A one-dimensional cluster ABCD with contact forces

The real line holds one particle A of mass 2, one particle B of mass 2, one particle C of mass 2 and one particle D of mass 1. H = Σpᵢ²/2mᵢ + Σgᵢⱼδ(xᵢ − xⱼ) over six pairs (ħ = 1), where g(AB) = 1, g(AC) = −3, g(AD) = −2, g(BC) = −2, g(BD) = −1 and g(CD) = 1. Is ABCD stable, and where is the bottom E of its spectrum?

Decimal bounds, including those on the margin of stability, are rounded outwards (lower ones down, upper ones up). Percentages come from the printed bounds.

A pair of reduced mass μ has the cusp exp(−κ|x|), with κ = −μg: κ(AB) = −1 × 1 = −1, κ(AC) = 3 × 1 = 3, κ(AD) = 2 × 2/3 = 4/3, κ(BC) = 2 × 1 = 2, κ(BD) = 1 × 2/3 = 2/3 and κ(CD) = −1 × 2/3 = −2/3. So AC is bound at −½ × 3 × 3 = −9/2, AD is bound at −½ × 4/3 × 2 = −4/3, BC is bound at −½ × 2 × 2 = −2 and BD is bound at −½ × 2/3 × 1 = −1/3.

Hall–Post: the internal kinetic energy is the sum of the pairs' relative ones with weights (mᵢ + mⱼ)/7, and each weight divides that pair's energy. Dropping the AB and CD repulsion leaves E ≥ −(9/2)/(4/7) − (4/3)/(3/7) − 2/(4/7) − (1/3)/(3/7) = −1099/72 ≥ −15.2639.

Barta: E is at least the least Hψ/ψ of any positive ψ. The product ψ of the six cusps cancels every δ, and decays in each gap at the rate a = Σκ of the pairs spanning it. With vᵢ = −∂ᵢ ln ψ/mᵢ, the twelve orderings up to reflection have
ordering | a | v | Hψ/ψ = −Σ½mv² | probability, rounded to sum to 1
ABCD | 10/3, 7, 4/3 | −5/3, −11/6, 17/6, 4/3 | −271/18 | 0.0324
ABDC | 10/3, 7, 13/3 | −5/3, −11/6, 8/3, 13/6 | −259/18 | 0.0100
ACBD | 10/3, 5/3, 4/3 | −5/3, 5/6, 1/6, 4/3 | −79/18 | 0.1361
ACDB | 10/3, 5/3, 5/3 | −5/3, 5/6, 0, 5/6 | −25/6 | 0.1088
ADBC | 10/3, 2, 13/3 | −5/3, 4/3, −7/6, 13/6 | −175/18 | 0.0349
ADCB | 10/3, 2, 5/3 | −5/3, 4/3, 1/6, 5/6 | −79/18 | 0.0907
BACD | 5/3, 7, 4/3 | −5/6, −8/3, 17/6, 4/3 | −301/18 | 0.0648
BADC | 5/3, 7, 13/3 | −5/6, −8/3, 8/3, 13/6 | −289/18 | 0.0199
BCAD | 5/3, 2, 4/3 | −5/6, −1/6, 1/3, 4/3 | −31/18 | 0.2268
BDAC | 5/3, 5/3, 13/3 | −5/6, 0, −4/3, 13/6 | −43/6 | 0.0837
CABD | 13/3, 5/3, 4/3 | −13/6, 4/3, 1/6, 4/3 | −133/18 | 0.1047
CBAD | 13/3, 2, 4/3 | −13/6, 7/6, 1/3, 4/3 | −127/18 | 0.0872
The least value, in BACD, proves E ≥ −301/18 ≥ −16.7223. The probabilities go as 1/Πa, and averaging with their unrounded values gives E ≤ −5185/836 ≤ −6.2021.

The v need not be a gradient. Squaring ∂ᵢ + mᵢvᵢ proves E ≥ −max Σ½mv² whenever the separation speeds of two neighbours, before and after their exchange, add up to at least −2g: −2 for AB, 6 for AC, 4 for AD, 4 for BC, 2 for BD and −2 for CD. The optimum rounds to this, with v reversed and negated in mirror images.
ordering | v | Σ½mv²
ABCD | −0.87, −1.53, 1.99, 0.79 | 7.36995
ABDC | −0.92, −1.52, 2.16, 1.36 | 7.3392
ACBD | −2.2, 0.43, 0.91, 1.71 | 7.31505
ACDB | −2.22, 0.86, 0.1, 1.3 | 7.363
ADBC | −1.65, 0.95, −0.73, 1.91 | 7.35475
ADCB | −2.12, 1.29, 0.05, 1.41 | 7.31705
BACD | −0.47, −1.81, 1.88, 0.8 | 7.3514
BADC | −0.44, −1.84, 2.14, 1.22 | 7.3574
BCAD | −1.57, −0.87, 1.44, 2.03 | 7.35585
BDAC | −1.25, −0.68, −0.66, 2.26 | 7.3369
CABD | −2.14, 1.23, 0.14, 1.57 | 7.34455
CBAD | −2.17, 1.13, 0.22, 1.62 | 7.3464
In BACD, for instance, BA has −1.34 − 0.66 = −2 with ABCD, AC has 3.69 + 2.31 = 6 with BCAD and CD has −1.08 − 0.92 = −2 with BADC. Hence E ≥ −7.36995.

For an upper bound, let the rate in a gap depend freely on the two groups that it separates: a = 3.8 for A–BCD, 2.2 for B–ACD, 4.3 for C–ABD, 1.6 for D–ABC, 6.1 for AB–CD, 2.4 for AC–BD and 3.2 for AD–BC.
ordering | probability, rounded to sum to 1 | v | Σ½mv² | contacts Σga
ABCD | 0.0524 | −1.9, −1.15, 2.25, 1.6 | 11.28 | 3.8 − 12.2 + 1.6 = −6.8
ABDC | 0.0195 | −1.9, −1.15, 1.8, 2.15 | 11.18 | 3.8 − 6.1 + 4.3 = 2
ACBD | 0.1332 | −1.9, 0.7, 0.4, 1.6 | 5.540 | −11.4 − 4.8 − 1.6 = −17.8
ACDB | 0.0968 | −1.9, 0.7, 0.2, 1.1 | 5.330 | −11.4 + 2.4 − 2.2 = −11.2
ADBC | 0.0372 | −1.9, 0.6, −0.55, 2.15 | 8.715 | −7.6 − 3.2 − 8.6 = −19.4
ADCB | 0.0726 | −1.9, 0.6, 0.5, 1.1 | 5.250 | −7.6 + 3.2 − 4.4 = −8.8
BACD | 0.0905 | −1.1, −1.95, 2.25, 1.6 | 11.36 | 2.2 − 18.3 + 1.6 = −14.5
BADC | 0.0337 | −1.1, −1.95, 1.8, 2.15 | 11.26 | 2.2 − 12.2 + 4.3 = −5.7
BCAD | 0.1725 | −1.1, −0.5, 0.8, 1.6 | 3.380 | −4.4 − 9.6 − 3.2 = −17.2
BDAC | 0.0856 | −1.1, −0.2, −0.95, 2.15 | 6.755 | −2.2 − 4.8 − 12.9 = −19.9
CABD | 0.1177 | −2.15, 0.95, 0.4, 1.6 | 6.965 | −12.9 + 2.4 − 1.6 = −12.1
CBAD | 0.0883 | −2.15, 0.55, 0.8, 1.6 | 6.845 | −8.6 + 3.2 − 3.2 = −8.6
The unrounded entries give E ≤ −6.7312, and sums of 3, 8 and 24 such functions give −6.8050, −6.8927 and −6.9303 (1.0 s).

Against E ≤ −6.9303, relative gaps are 120% for Hall–Post, 141% for Barta and 6.0% for the unrounded v, whose bound is −7.3461 (20 ms). Dropping the AB repulsion lowers that to −8.453. Dropping the CD repulsion lowers that to −8.309. Uncertified, the optimum's multipliers (and the trial state) give probability 0.136 (0.167) to BCAD, 0.107 (0.131) to ACBD and 0.110 (0.110) to CABD, the trial state's three likeliest orderings, while ⟨δ⟩ is 0.77 (1.04) for AB, 2.90 (2.86) for AC, 1.31 (1.26) for AD, 1.98 (1.81) for BC, 0.94 (0.99) for BD and 0.74 (0.85) for CD.

The same bound on the fragments gives thresholds of at least −5.9778 for D + ABC, at least −5.2767 for B + ACD, −29/6 for AC + BD, −10/3 for AD + BC, at least −2.0709 for A + BCD, at least −1.6345 for C + ABD and 0 for AB + CD. So ABCD is stable, by at least 0.9525, or about 14% of |E|.